Choosing N-representability conditions beyond P, Q and G: 9 electrons in 7 orbitals of the methylperoxyl radical with its C–O2 bond stretched to 3.35 Å

The methylperoxyl radical (CH₃O₂, SMILES CO[O], with its heavy atoms numbered from the left), with its C–O2 bond stretched from 1.41 to 3.35 Å. Its heavy atoms lie in the xy plane. Bond lengths in Å: O2–O3 1.30. We keep 9 electrons in 7 localized ROHF/cc-pVDZ orbitals of the doublet, and freeze the other 16. Filled in the mean field: 1 = σ(O2–O3), 2 = πz(O2–O3), 3 = p(O3), 4 = σ(C–O2). Half filled: 5 = πz*(O2–O3). Empty: 6 = σ*(C–O2), 7 = σ*(O2–O3).

H = Σ h_pq E_pq + ½ Σ (pq|rs)(E_pq E_rs − δ_qr E_ps), where E_pq = a_p†a_q + b_p†b_q, and a and b annihilate up and down electrons. Our bounds are for this finite model, defined by these rounded integrals, with h_pq = h_qp, (pq|rs) = (qp|rs) = (rs|pq) and all others zero. Repulsion integrals under 10 were replaced by their mean field. All energies are in millihartree.
h11 = −5762, h22 = −4644, h33 = −4333, h44 = −3828, h55 = −4484, h66 = −2465, h77 = −4619, h13 = 12, h14 = −55, h16 = −12, h17 = −20, h25 = 61, h34 = −509, h36 = −622, h46 = 1109, h67 = 13
(11|11) = 857, (11|22) = 614, (11|33) = 585, (11|44) = 486, (11|55) = 614, (11|66) = 293, (11|77) = 768, (22|22) = 651, (22|33) = 411, (22|44) = 515, (22|55) = 505, (22|66) = 294, (22|77) = 606, (33|33) = 696, (33|44) = 307, (33|55) = 618, (33|66) = 261, (33|77) = 563, (44|44) = 534, (44|55) = 360, (44|66) = 355, (44|77) = 490, (55|55) = 688, (55|66) = 254, (55|77) = 607, (66|66) = 442, (66|77) = 297, (77|77) = 750
(12|12) = 48, (13|13) = 39, (14|14) = 26, (15|15) = 26, (17|17) = 222, (24|24) = 23, (25|25) = 143, (27|27) = 30, (34|34) = 16, (35|35) = 30, (36|36) = 70, (37|37) = 28, (46|46) = 158, (47|47) = 23, (57|57) = 33, (67|67) = 11
(11|14) = 13, (11|16) = 12, (11|17) = −11, (11|25) = −13, (11|34) = 73, (11|36) = 100, (11|46) = −171, (22|17) = 101, (22|25) = 102, (22|34) = 56, (22|36) = 48, (22|46) = −189, (33|17) = −156, (33|25) = −131, (33|34) = 43, (33|36) = 151, (33|46) = −65, (44|14) = 11, (44|17) = 127, (44|25) = 109, (44|34) = 36, (44|46) = −150, (55|17) = −110, (55|25) = −108, (55|34) = 48, (55|36) = 130, (55|46) = −110, (66|17) = 34, (66|25) = 31, (66|34) = −19, (66|36) = −54, (66|46) = 48, (77|14) = 10, (77|16) = 12, (77|34) = 63, (77|36) = 98, (77|46) = −177
(12|15) = −10, (12|27) = 18, (12|57) = 31, (13|14) = 17, (13|37) = −28, (13|67) = −14, (14|16) = −10, (14|47) = 22, (14|67) = −15, (15|27) = 19, (15|57) = −19, (16|47) = −11, (17|25) = 140, (17|36) = −61, (17|46) = −68, (23|35) = −15, (24|26) = −13, (24|45) = 12, (25|36) = −51, (25|46) = −57, (34|36) = 21, (34|46) = −44, (36|46) = −43, (47|67) = −13

How cheaply can we bound the energy E of the lowest doublet to within 1? The variational 2-RDM (two-electron reduced density matrix) lower bound, or bootstrap, is a semidefinite program. Its unknowns are the one- and two-body moments (expectation values), and it minimizes ⟨H⟩ under conditions that the true state meets. The moments that it finds, the minimizer, need not be those of any state. They can be taken real, and averaged over spin rotations and the changes of orbitals' signs that leave H unchanged. For an open shell, averaging over rotations makes the program smaller but the bound weaker. We start with the sum rules ⟨N⟩ = 9, ⟨E_pq N⟩ = 9⟨E_pq⟩ and ⟨S²⟩ = ¾, and with ⟨O†O⟩ ≥ 0 for every O that removes two electrons (the P condition), adds two (Q) or moves one (G). At each step we try further conditions, going on to larger ones, up to a limit, if none gains much. We shortlist them by their results, and from that list keep the cheapest that meets the target, or else the cheapest that gains at least three quarters as much as the best.

For orbital 1, say, α1 = a1†a1, β1 = b1†b1, α1′ = 1 − α1, n1 = E11, m1 = 2 − n1, q1 = n1 − 1, S1 is its spin, and s1 and d1 project on single and double occupation. A configuration lists the number of electrons in each orbital. The upper bound comes from a trial state, here the lowest doublet eigenvector, at −23714.14. Its main configurations, with their weights rounded down, are 2222100 53.9%, 2220120 10.1%, 2211120 9.9%, 2212110 6.8%, 2112210 4.7%, 2221110 4.4%. Numbers are computed in floating point unless they are called proved. Proved bounds are rounded outwards. Unproved energies and gains can be off by 1 in their last digit, as we round them so that they add up. Working uses the printed numbers, an expectation value given without working uses the unrounded moments, and a 0 may be a small number rounded.

Step 1. P, Q and G give −23732.74, which leaves a gap of 18.60. We show a few of the moments, rounded, in units of 10⁻⁴. We mostly pick ones that differ a lot from the trial state's, or that a test below depends on.
moment | meaning | trial state | minimizer
d7 | σ*(O2–O3) doubly occupied | 91 | 235
s5 | πz*(O2–O3) singly occupied | 8972 | 8164
S1·S7 | spin correlation of σ(O2–O3) and σ*(O2–O3) | −130 | −99
S2·S7 | spin correlation of πz(O2–O3) and σ*(O2–O3) | 17 | 56
S4·S5 | spin correlation of σ(C–O2) and πz*(O2–O3) | −27 | 419
E63 | an electron from p(O3) to σ*(C–O2) | −1637 | −1722
E71² | a pair from σ(O2–O3) to σ*(O2–O3) | −1710 | −1959
Against the trial state, the minimizer changes the terms of H that move no electrons by +10.9. Among the others, it saves most on moving an electron from p(O3) to σ*(C–O2) (−10.4), then a pair from σ(O2–O3) to σ*(O2–O3) (−5.5), then an electron from σ(O2–O3) to σ*(O2–O3) (−4.7).

Erdahl's T1 condition is ⟨O†O + OO†⟩ ≥ 0 for any sum O of products of three annihilators. The three-body terms cancel. The negative eigenvalues of the whole T1 matrix, over spin orbitals, add up to −4090 in those units, with most weight on products of the orbitals 456 (25%), 356 (19%), 127 (7%) and 137 (5%).

To find the numbered tests, we scan thousands of simple inequalities at the minimizer, and pick a few that it breaks, favouring short ones with a large estimated gain. For contrast, we sometimes add one that it meets.

(1) X = α1′ + β7 − α7 takes integer values, so X(X − 1) ≥ 0.
⟨½X(X − 1)⟩ = ⟨α7 − α1′α7 + α1′β7 − α7β7⟩ = 276 − 218 + 153 − 235 = −24, which is impossible. The trial state gives 13.8.

(2) W = 2 S1·S7 − S2·S7 vanishes unless σ*(O2–O3) has an unpaired electron. If only orbital 1 has one too, W ≥ −3/2, and if only 2 has, W ≥ −¼. If both have, W is ¼ in the quartet and −¼ ± ½√7 in the doublets. So, rounding down, W ≥ −(13/8) s7.
⟨(13/8) s7 + 2 S1·S7 − S2·S7⟩ = (13/8)(82) + 2(−99) − 56 ≈ −121, which is impossible. The trial state gives 49.

Braces limit O to some orbitals. Three sets in braces give the orbitals for each of O's three factors. We can ask that a few orbitals have a positive reduced density matrix, with only the electron numbers and spins that the other orbitals can complete. Its higher moments are new unknowns, shared with any other condition on those orbitals.
A condition's cost is its number of Lagrange multipliers: one for an equation or inequality, and r(r + 1)/2 for each spin block with r rows, which makes 3724 for P, Q and G. Its least eigenvalue is that of its matrix at the current minimizer, in the moments' units, with a row for each distinct product of operators. Its gain is the rise in the bound when we add it and solve again. A density matrix has a row for each allowed state. Higher moments are chosen to make the least eigenvalue as large as possible, even where kept conditions share them.
To search for good orbitals for a type of condition, we estimate the gains of many choices, solve with up to three of the most promising, and list the best. Other candidates may just take the orbitals of a numbered test. In all we solve with 12 conditions, and list 7.
condition | cost | least eigenvalue | gain
density matrix of {1,7} | 15 | −6.2 | 0.37
density matrix of {1,2,7} | 104 | −5.1 | 1.28
T1 on {3,6}{3,4,5}{3,4,6} | 146 | −902 | 1.86
(2) for every choice of orbitals | 210 | – | 0.56
density matrices of {1,2,7}, {1,3,7}, {1,4,7} and {1,5,7} | 416 | −6.3 | 2.95
density matrix of {1,2,5,7} | 847 | −3.3 | 4.19
T1 on {2,3,4,5,6} | 875 | −1040 | 2.61
We keep the density matrix of {1,2,5,7}, and the gap falls to 14.41.

Step 2.
moment | meaning | trial state | minimizer
s5 | πz*(O2–O3) singly occupied | 8972 | 7909
m1n7 | holes in σ(O2–O3) times electrons in σ*(O2–O3) | 513 | 650
S3·S5 | spin correlation of p(O3) and πz*(O2–O3) | 84 | 393
S4·S5 | spin correlation of σ(C–O2) and πz*(O2–O3) | −27 | 356
E63 | an electron from p(O3) to σ*(C–O2) | −1637 | −1834

T2 is like T1, but for products of a creator followed by two annihilators. The negative eigenvalues of T1 add up to −3888, led by 456 (27%), 356 (20%), 137 (6%) and 246 (5%). Those of T2 add up to −22809, led by 6†56 (4%), 4†45 (4%), 4†35 (4%) and 3†46 (3%).

(3) While πz*(O2–O3) holds one electron, the other orbitals have spin 0 or 1, to make ½ in all. Then S5·S = ½(S² + S5² − (S − S5)²) is ¾ or −¼. So S5·S ≤ ¾ s5.
⟨S5·S⟩ = ⟨¾ s5 + S1·S5 + S2·S5 + S3·S5 + S4·S5 + S5·S6 + S5·S7⟩ = ¾(7909) + 10 + (−23) + 393 + 356 + (−262) + (−22) ≈ 6384
⟨¾ s5 − S5·S⟩ = ¾(7909) − 6384 ≈ −452, which is impossible. The trial state gives 10.4.

(4) This tests the amplitude for moving an electron from p(O3) to σ(C–O2) with the T1 operators u = a1a3a7 and v = a1a4a7, writing (u,v) for ⟨u†v + vu†⟩.
(u,u) = ⟨α1α3α7 + α1′α3′α7′⟩ = ⟨α7 + α1′α3′ − α1′α7 − α3′α7⟩ = 266 + 46 − 204 − 96 = 12
(v,v) = ⟨α1α4α7 + α1′α4′α7′⟩ = ⟨α7 + α1′α4′ − α1′α7 − α4′α7⟩ = 266 + 40 − 204 − 81 = 21
(u,v) = ⟨−a4†a3α1′ + a4†a3α7⟩ = −34 + (−15) = −49
For O = u + v, (O,O) = 12 + 21 + 2(−49) = −65, which is impossible. The trial state gives 25.2.

(5) This tests the amplitude for moving an electron from p(O3) to σ(C–O2) with the T2 operators u = b3†a1a7, v = b4†a1a7 and w = b6†a1a7.
(u,u) = ⟨α1β3′α7 + α1′β3α7′⟩ = ⟨α1′ − α1′β3′ − α1′α7 + β3′α7⟩ = 215 − 53 − 204 + 114 = 72
(v,v) = ⟨α1β4′α7 + α1′β4α7′⟩ = ⟨α1′ − α1′β4′ − α1′α7 + β4′α7⟩ = 215 − 85 − 204 + 97 = 23
(w,w) = ⟨α1β6′α7 + α1′β6α7′⟩ = ⟨α7 + α1′β6 − α1′α7 − β6α7⟩ = 266 + 90 − 204 − 159 = −7, which is already impossible
(u,v) = ⟨b4†b3α1′ − b4†b3α7⟩ = −2 − (−48) = 46
(u,w) = ⟨b6†b3α1′ − b6†b3α7⟩ = 2 − 41 = −39
(v,w) = ⟨b6†b4α1′ − b6†b4α7⟩ = 6 − 6 = 0
For O = u − v + w, (O,O) = 72 + 23 + (−7) − 2(46) + 2(−39) − 2(0) = −82, which is impossible. The trial state gives 51.

The stability condition is ⟨[O†, [H, O]]⟩ ≥ 0 for every combination O of the E_pq, which keeps N and S and so can't lower the energy.
We solve with 14 conditions, and list 11.
condition | cost | least eigenvalue | gain
(3) alone | 1 | – | 0.23
(5) with any coefficients | 6 | −31 | 0.16
(3) for every choice of orbitals | 7 | – | 0.23
T2 on {3,4,6}†{1}{7} | 27 | −34 | 0.31
T1 on {1,3,4,7} | 220 | −76 | 0.58
T1 on {3,6}{4,6}{2,3,4,5} | 281 | −1057 | 2.41
density matrices of all pairs | 315 | −4.6 | 0.01
density matrices of {1,3,7}, {3,4,5}, {3,4,6} and {3,4,7} | 416 | −50 | 2.45
density matrix of {3,4,5,6} | 847 | −34 | 2.77
T1 on {2,3,4,5,6} | 875 | −1124 | 2.70
stability condition | 1225 | – | 0.00
We keep T1 on {3,6}{4,6}{2,3,4,5}, and the gap falls to 12.00.

Step 3. The unit is now 10⁻³.
moment | meaning | trial state | minimizer
s5 | πz*(O2–O3) singly occupied | 897 | 837
m1n7 | holes in σ(O2–O3) times electrons in σ*(O2–O3) | 51 | 65
S2·S6 | spin correlation of πz(O2–O3) and σ*(C–O2) | 0 | −26
E43 | an electron from p(O3) to σ(C–O2) | 275 | 311
E43n7 | an electron from p(O3) to σ(C–O2), times electrons in σ*(O2–O3) | 3 | −11

The negative eigenvalues of T1 add up to −124, led by 466 (14%), 147 (11%), 366 (10%) and 137 (10%). Those of T2 add up to −926, led by 6†17 (3%), 3†17 (2%), 4†34 (2%) and 2†26 (2%).

(6) An orbital that is empty or doubly occupied acts as a spin ½ (Anderson's pseudospin), which adding a pair flips. W = ¼[(n5 − 1)(n6 − 1) + (E56² + E65²)] is a product of the pseudospins of πz*(O2–O3) and σ*(C–O2). It is ¼ or −¾ if neither is singly occupied, and otherwise 0. So W ≤ ¼(1 − s5).
⟨¼(1 − s5) − W⟩ = ⟨¼ + ¼ q5 − ¼ s5 − ¼ q5n6 − ½ E65²⟩ = 250 + ¼(158) − ¼(837) − ¼(146) − ½(60) = 13.75, so it holds. The trial state gives 25.9.

(7) This tests the amplitude for moving an electron from p(O3) to σ(C–O2) with the T1 operators u = a1b3a7, v = a1b4a7, w = b1a3a7 and x = b1a4a7.
(u,u) = ⟨α1β3α7 + α1′β3′α7′⟩ = ⟨α7 + α1′β3′ − α1′α7 − β3′α7⟩ = 28 + 5 − 21 − 10 = 2
(v,v) = ⟨α1β4α7 + α1′β4′α7′⟩ = ⟨α7 + α1′β4′ − α1′α7 − β4′α7⟩ = 28 + 9 − 21 − 11 = 5
(w,w) = ⟨β1α3α7 + β1′α3′α7′⟩ = ⟨α7 + β1′α3′ − β1′α7 − α3′α7⟩ = 28 + 5 − 12 − 9 = 12
(x,x) = ⟨β1α4α7 + β1′α4′α7′⟩ = ⟨α7 + β1′α4′ − β1′α7 − α4′α7⟩ = 28 + 9 − 12 − 9 = 16
(u,v) = ⟨−b4†b3α1′ + b4†b3α7⟩ = −0 + (−4) = −4
(u,w) = ⟨−a1†b3†b1a3⟩ = −1
(u,x) = ⟨−a4†b1†b3a1⟩ = −4
(v,w) = ⟨−a1†b4†b1a3⟩ = −4
(v,x) = ⟨−a1†b4†b1a4⟩ = −4
(w,x) = ⟨−a4†a3β1′ + a4†a3α7⟩ = −0 + (−1) = −1
For O = 2u + 2v + w + x, (O,O) = 4(2) + 4(5) + 12 + 16 + 8(−4) + 4(−1) + 4(−4) + 4(−4) + 4(−4) + 2(−1) = −30, which is impossible. The trial state gives 24.8.

Doublet or quartet limits O to that spin.
We solve with 16 conditions, and list 11.
condition | cost | least eigenvalue | gain
quartet T2 on {3,4,6,7}†{1,7}{4,7} | 78 | −4.9 | 0.26
T1 on {1,3,4,7} | 220 | −5.2 | 0.28
density matrices of all pairs | 315 | −2.0 | 0.08
density matrices of {1,3,7}, {1,4,7}, {2,5,6} and {3,4,7} | 416 | −1.2 | 1.31
T1 on {1,7}{1,3,4,6}{3,4,6,7} | 573 | −5.8 | 1.02
density matrix of {3,4,5,6} | 847 | −0.42 | 0.54
density matrix of {1,3,4,7} | 847 | −0.21 | 2.15
T1 on {1,3,4,6,7} | 875 | −6.5 | 1.24
stability condition | 1225 | – | 0.00
density matrices of {1,3,4,7} and {1,4,6,7} | 1694 | −0.24 | 2.87
T2 on {3,4,6,7}†{6,7}{1,3,4,7} | 2236 | −7.5 | 1.09
We keep the density matrices of {1,3,4,7} and {1,4,6,7}, and the gap falls to 9.13.

Step 4. The unit is now 10⁻⁴.
moment | meaning | trial state | minimizer
S2·S3 | spin correlation of πz(O2–O3) and p(O3) | 1 | −170
S2·S6 | spin correlation of πz(O2–O3) and σ*(C–O2) | −4 | −277
S5·S6 | spin correlation of πz*(O2–O3) and σ*(C–O2) | −65 | 123
E43 | an electron from p(O3) to σ(C–O2) | 2749 | 3015
E63 | an electron from p(O3) to σ*(C–O2) | −1637 | −1713
Against the trial state, the minimizer changes the terms of H that move no electrons by +4.1. Among the others, it saves most on moving an electron from p(O3) to σ(C–O2) (−5.9), then an electron from p(O3) to σ*(C–O2) (−3.2), then an electron from σ(O2–O3) to σ*(O2–O3) (−3.2).

The negative eigenvalues of T1 add up to −671, led by 466 (17%), 366 (12%), 137 (6%) and 166 (6%). Those of T2 add up to −5529, led by 2†26 (4%), 3†26 (4%), 4†26 (3%) and 2†25 (3%).

T2′ extends T2 by letting each of its two squares add its own single annihilators, on any of the same orbitals, to O. Three-positivity is ⟨O†O⟩ ≥ 0 for every O with terms of degree one and three, with the three-body moments as new unknowns.
We solve with 22 conditions, and list 12. From a long list like this one we also drop some at random, but never the best of all.
condition | cost | least eigenvalue | gain
density matrices of all pairs | 315 | −17 | 0.07
density matrices of {1,2,3}, {1,2,4}, {1,2,6} and {2,5,6} | 416 | −9.2 | 0.14
density matrix of {3,4,5,6} | 847 | −3.8 | 0.50
density matrix of {1,3,4,7} | 847 | 0.01 | 0.00
T1 on {1,3,4,6,7} | 875 | −29 | 0.33
three-positivity on {2,5,6} | 1094 | −62 | 0.14
T1 on {1,2,3,4,6,7} | 2695 | −32 | 0.56
T2 on {2,3,4,6}†{2,3,5,6}{3,4,5,6} | 5098 | −122 | 0.46
all of T1 | 6958 | −121 | 1.13
T2′ on {2,3,4,5,6} | 10455 | −272 | 1.36
quartet T2 | 10878 | −147 | 0.71
T2 on {1,2,3,4,5,6,7}†{2,3,4,6}{2,3,4,5,6,7} | 30051 | −146 | 1.65
The last addition has cut the gain of the density matrix of {1,3,4,7} from 2.15 to 0.00. We keep T2′ on {2,3,4,5,6}, and the gap falls to 7.77.

Step 5.
moment | meaning | trial state | minimizer
S2·S3 | spin correlation of πz(O2–O3) and p(O3) | 1 | −104
S3·S5 | spin correlation of p(O3) and πz*(O2–O3) | 84 | 188
S4·S5 | spin correlation of σ(C–O2) and πz*(O2–O3) | −27 | −116
E71 | an electron from σ(O2–O3) to σ*(O2–O3) | 369 | 346
E51E72 | electrons from σ(O2–O3) to πz*(O2–O3) and from πz(O2–O3) to σ*(O2–O3) | 389 | 225

The negative eigenvalues of T1 add up to −194, led by 177 (22%), 166 (15%), 266 (12%) and 366 (9%).

We solve with 4 conditions, and list 3.
condition | cost | least eigenvalue | gain
density matrix of {3,4,6,7} | 847 | −0.62 | 0.84
stability condition | 1225 | – | 0.00
all of T1 | 6958 | −31 | 0.82
We keep the density matrix of {3,4,6,7}, and the gap falls to 6.93.

In one more step we solve with 6 conditions, but the one that we would keep narrows the gap by only 7%. We stop without it.

These five additions cost 14124, and fall short of the target. Leaving out each addition in turn would lose 2.29, 0.00, 2.59, 0.94 and 0.84. For comparison, P, Q and G would leave 12.61 with all of T1 at a cost of 6958, or 1.89 with all of T2′ at a cost of 74781.

For the member of the multiplet with Sz = S, which S₊ annihilates, instead of the average over rotations, P, Q and G alone would cost 10675 and leave an energy gap of 12.33.

For the conditions that we kept, the Lagrange multipliers write H as a constant plus terms with nonnegative expectation values (a sum-of-squares certificate, too long to print). Rounding them and the trial state, checking in exact arithmetic and rounding the result outwards proves −23721.08 ≤ E ≤ −23714.14.
Evaluating the certificate in the trial state shows where the remaining gap is, rounded so as to add up: 0.12 in P, 1.33 in Q, 3.15 in G, 0.79 in the density matrix of {1,2,5,7}, 0.74 in the density matrices of {1,3,4,7} and {1,4,6,7}, 0.52 in T2′ on {2,3,4,5,6} and 0.28 in the density matrix of {3,4,6,7}. The other condition has under 0.01.